The best shape of cluster for the Hubbard model on the honeycomb lattice with second-neighbour bonds at n = 11/8

Spin-½ electrons move on an infinite two-dimensional lattice with sites A and B in each cell. Each cell's bonds, with the far end's cell offset in brackets, are of two types:
  α (first neighbours): A–B, B–A(1,0), B–A(0,1), with t = 1
  β (second neighbours): A–A(1,0), B–B(1,0), A–A(0,1), B–B(0,1), A–A(1,−1), B–B(1,−1), with t = −0.5
Each site has nine bonds.

  H = −Σ_bonds t T_ij + Σ_sites U d_i,

with T_ij = Σ_σ (c†_iσ c_jσ + h.c.), n_i = n_i↑ + n_i↓ and d_i = n_i↑ n_i↓. Here U = 5. There are n = 11/8 electrons per site, or 11/4 per cell, and e is the ground-state energy per site.

Which of these clusters of six sites gives the highest lower bound on e? Sites are named by position, so B10 is site B of cell (1,0).
  (a) A02 B02 A11 A21 A22 A30
  (b) A01 B01 B02 B10 A12 A20
  (c) A01 A02 B02 A10 B11 A12
  (d) A02 B02 B11 B12 B20 A21
  (e) A01 B01 B10 A11 A12 A20
  (f) A01 B01 B02 A10 B10 A11
  (g) A00 B00 A01 B01 A10 B10
  (h) A01 B01 A02 B10 A11 B11
  (i) B00 A01 B01 A10 B10 A11

Bounds are rounded outwards (lower ones down, upper ones up), and a tiny safety margin can shift even round values. Gaps come from the printed numbers.

Averaging a ground state over the lattice's symmetries keeps its energy and gives equivalent terms equal means. All sites are equivalent. So if a cluster operator h has the same total coefficient, for each type of term, as one cell of H − μ Σ n_i, then 2e − 2.75μ = ⟨h⟩, which is at least the lowest level λ of h over all sectors of particle number and Sᶻ. Each bound has its own best μ, and a cluster's means refer to a mixture of the lowest states of h with the right density. A cell has three α bonds and six β bonds, so with the sites numbered as listed, equal weights are:
cluster | bonds | shape | weight of a bond (α, β) | of a site
(a) | α 12, β 13 34 45 46 | tree | 3, 3/2 | 1/3
(b) | α 12 35 46, β 23 24 | tree | 1, 3 | 1/3
(c) | α 23 36 56, β 12 14 26 35 | two triangles, two dangling sites | 1, 3/2 | 1/3
(d) | α 12 36 56, β 23 24 34 35 | two triangles, one dangling site | 1, 3/2 | 1/3
(e) | α 12 24 34 36, β 14 23 45 46 | three triangles, one dangling site | 3/4, 3/2 | 1/3
(f) | α 12 26 45 56, β 14 16 23 25 46 | four triangles, one dangling site | 3/4, 6/5 | 1/3
(g) | α 12 23 25 34 56, β 13 15 24 26 35 46 | seven triangles | 3/5, 1 | 1/3
(h) | α 12 23 25 45 56, β 13 15 24 26 35 46 | eight triangles | 3/5, 1 | 1/3
(i) | α 12 14 23 36 45 56, β 13 15 24 26 35 46 | eight triangles | 1/2, 1 | 1/3

Upper bounds come from trial states. Uncorrelated sites, filled at random so as to minimize just the on-site terms, have energy 1.875. A Hartree–Fock state with no appreciable local spins and about equal densities on all sites gives e ≤ 0.6868. Separate strips holding 13/18 of the bonds, in matrix-product states of bond dimension 120, give e ≤ 0.7091. A gap is the distance from a lower bound to 0.6868, relative to the energy 1.875 − 0.6868 = 1.1882 gained over the uncorrelated sites.

Each bound is at its best μ. N lists the particle numbers in one optimal mixture, with uncertified probabilities.
cluster | equal weights | optimized weights | gap | N | seconds
(a) | −1.8199 | −1.1427 | 154% | 8 (0.75), 9 (0.25) | 0.7
(b) | −1.0475 | −0.8290 | 128% | 8 (0.75), 9 (0.25) | 0.5
(c) | −0.9091 | −0.6895 | 116% | 7 (0.05), 8 (0.65), 9 (0.30) | 0.8
(d) | −0.9337 | −0.6777 | 115% | 8 (0.75), 9 (0.25) | 0.8
(e) | −0.4456 | −0.3127 | 84% | 8 (0.75), 9 (0.25) | 0.7
(f) | −0.3596 | −0.1392 | 70% | 8 (0.75), 9 (0.25) | 1
(g) | −0.1184 | −0.0018 | 58% | 8 (0.75), 9 (0.25) | 0.7
(h) | −0.3188 | 0.0492 | 54% | 8 (0.875), 10 (0.125) | 0.5
(i) | 0.1531 | 0.1531 | 45% | 8 (0.875), 10 (0.125) | 0.3

Cluster (i) is best either way. Here a cluster with more bonds always gives the better optimized bound. Reweighting helps (a) most, by 0.6772.

The weights of (a), at μ = 8.02, round to
  h = −3 T_12 + 0.98 T_13 + 1.15 T_34 + 0.87(T_45 + T_46)/2 + 3.83 d_1 + 2.23 d_2 + 1.47 d_3 + 1.99 d_4 + 0.48(d_5 + d_6)/2 − 6.22 n_1 − 4.29 n_2 − 2.27 n_3 − 2.58 n_4 − 0.68(n_5 + n_6)/2.
With 0, 1, 2, … electrons the lowest levels are about 0.00, −8.51, −15.48, −19.11, −22.08, −23.06, −23.85, −24.16, −24.340, −24.341, −24.13, −23.29, −22.08. The proved minimum gives e ≥ [−24.3410 + 8.02 × 2.75]/2 = −1.1430. A separate certificate, not shown, has less rounded coefficients, and its own minimum over all particle numbers gives −1.1427.

The weights of (h), at μ = 4.17, round to
  h = −3(T_12 + T_23 + T_45 + T_56)/4 + 3(T_15 + T_24 + T_26 + T_35)/4 + 2.96(d_1 + d_3 + d_4 + d_6)/4 + 7.04(d_2 + d_5)/2 − 2.68(n_1 + n_3 + n_4 + n_6)/4 − 5.66(n_2 + n_5)/2.
The levels are about 0.00, −4.13, −7.78, −9.49, −10.11, −10.72, −11.323, −11.351, −11.370, −11.366, −11.369, −9.20, −6.68. The proved minimum gives e ≥ [−11.3702 + 4.17 × 2.75]/2 ≥ 0.0486. A separate certificate with less rounded coefficients gives 0.0492.

For (i) the weights, at μ = 4.41, round to
  h = −3(T_12 + T_14 + T_23 + T_36 + T_45 + T_56)/6 + 3(T_13 + T_15 + T_24 + T_26 + T_35 + T_46)/6 + 10(d_1 + d_2 + d_3 + d_4 + d_5 + d_6)/6 − 8.82(n_1 + n_2 + n_3 + n_4 + n_5 + n_6)/6.
The levels are about 0.00, −2.47, −4.94, −7.06, −9.17, −10.12, −11.05, −11.786, −11.821, −11.814, −11.822, −9.84, −7.64. The proved minimum gives e ≥ [−11.8223 + 4.41 × 2.75]/2 = 0.1526. A separate certificate with less rounded coefficients gives 0.1531.

The gap 0.5337 of (i) splits among the terms of H by the difference of their uncertified means:
term | coefficient per site | mean in the bound | in the best trial state | part of the gap
T_ij on α bonds | −1.5 | 0.64065 | 0.83947 | −0.298
T_ij on β bonds | 1.5 | −0.64065 | −0.27821 | 0.544
d_i | 5 | 0.41503 | 0.47266 | 0.288

Two shapes can share H, each adding its own λ. Pairing (i) with (a), (b), (c), (d), (e), (f), (g) or (h) gains nothing at this precision.

Result: 0.1531 ≤ e ≤ 0.6868, a gap of 45%. The lower bound comes from the separate certificate for cluster (i).

With U set to zero, the optimized bounds become (a) −3.4001, (b) −3.0813, (c) −2.9334, (d) −2.9212, (e) −2.5388, (f) −2.3377, (g) −2.1752, (h) −2.1214 and (i) −2.0001, so the lead is unchanged.